Temple and Schur bounds for Mn₃Cu as a centred triangle

Site 1 is Cu²⁺ (s = 1/2); sites 2, 3, 4 are Mn²⁺ (s = 5/2). H = Σ J Sᵢ·Sⱼ over 6 bonds (model values, cm⁻¹):
J = 30 on 1–2, 1–4
J = 26 on 1–3
J = 1 on 2–3, 2–4, 3–4
Bound E(S), the lowest energy of total spin S, and find the ground state's spin.

Bounds are rounded outwards (lower ones down, upper ones up), and the squared elements w and the terms of Schur's sum are rounded up. Errors and differences come from the printed numbers.

With S(…) summing spins, H is H₀ = S₂·S₄ + S(2,4)·S₃ + 30 S₁·S(2,3,4) plus V = −4 S₁·S₃. If S(2,4) and S(2,3,4) have spins a and b, H₀ has Kambe's levels ε = −14.5 b(b+1) + 15 S(S+1) − 24.375. Also −4 S₁·S₃ ≥ −4×(1/2)×(5/2) = −5.

By Weyl, a sector's nth level is at least its nth ε − 5; ρ is this bound for n = 2. Its first Kambe state has ⟨H⟩ = η ≥ E, where each bond of V adds J × projection factors × the dot product of the groups it joins. V's squared elements w to other states follow from 6j symbols, and only nonzero ones are listed. Temple gives E ≥ η − Σw/(ρ − η) if η < ρ. The Schur complement gives E ≥ L if L < ρ and Σ w/(ε − 5 − L) ≤ η − L.

S = 7, 3 multiplets: (a, b) = (5, 15/2) at ε = −108.75, (4, 13/2) at 108.75, (5, 13/2) at 108.75.
  η = −108.75 − 4×(1/3)×(−17/4) = −1237/12, between −103.083334 and −103.083333, and ρ = 103.75.
  To (5, 13/2) at 108.75: w = 4²×8/9 < 14.223
  Temple: E ≥ −103.083334 − 14.223/206.833333 ≥ −103.15210.
  Schur: L = −103.15208 works, as 14.223/206.90208 ≤ 0.068743 ≤ 0.068746.

S = 6, 5 multiplets: (a, b) = (4, 13/2) at ε = −101.25, (5, 13/2) at −101.25, (3, 11/2) at 87.25, (4, 11/2) at 87.25, …
  η = −101.25 − 4×(5/13)×(−15/4) = −4965/52, between −95.48077 and −95.48076. The lowest ε is degenerate, so Weyl's E ≥ −106.25 stands.

S = 5, 7 multiplets: (a, b) = (3, 11/2) at ε = −92.75, (4, 11/2) at −92.75, (5, 11/2) at −92.75, (2, 9/2) at 66.75, …
  η = −92.75 − 4×(5/11)×(−13/4) = −3821/44, between −86.84091 and −86.8409. The lowest ε is degenerate, so Weyl's E ≥ −97.75 stands.

Diagonalization certifies −103.15164 ≤ E(7) ≤ −103.15163. Errors from that upper end, relative to η − E ≈ −103.083333 + 103.15163 = 0.068297, with Schur and Ritz keeping the lowest Kambe states exactly:
  Weyl: ≥ −113.75 (15518%)
  Temple: ≥ −103.15210 (0.69%)
  1 state: ≥ −103.15208 (0.66%), ≤ −103.083333 (100%)

For other spins Weyl gives E(4) ≥ −88.25 from (2, 9/2), E(3) ≥ −77.75 from (1, 7/2), E(2) ≥ −66.25 from (0, 5/2), and no less for the rest. That leaves S = 6 and 7 open. With every sector diagonalized, E(7) ≤ −103.15163 and any other spin has E ≥ −97.15955, so 7 is lowest, by at least 5.99208 cm⁻¹.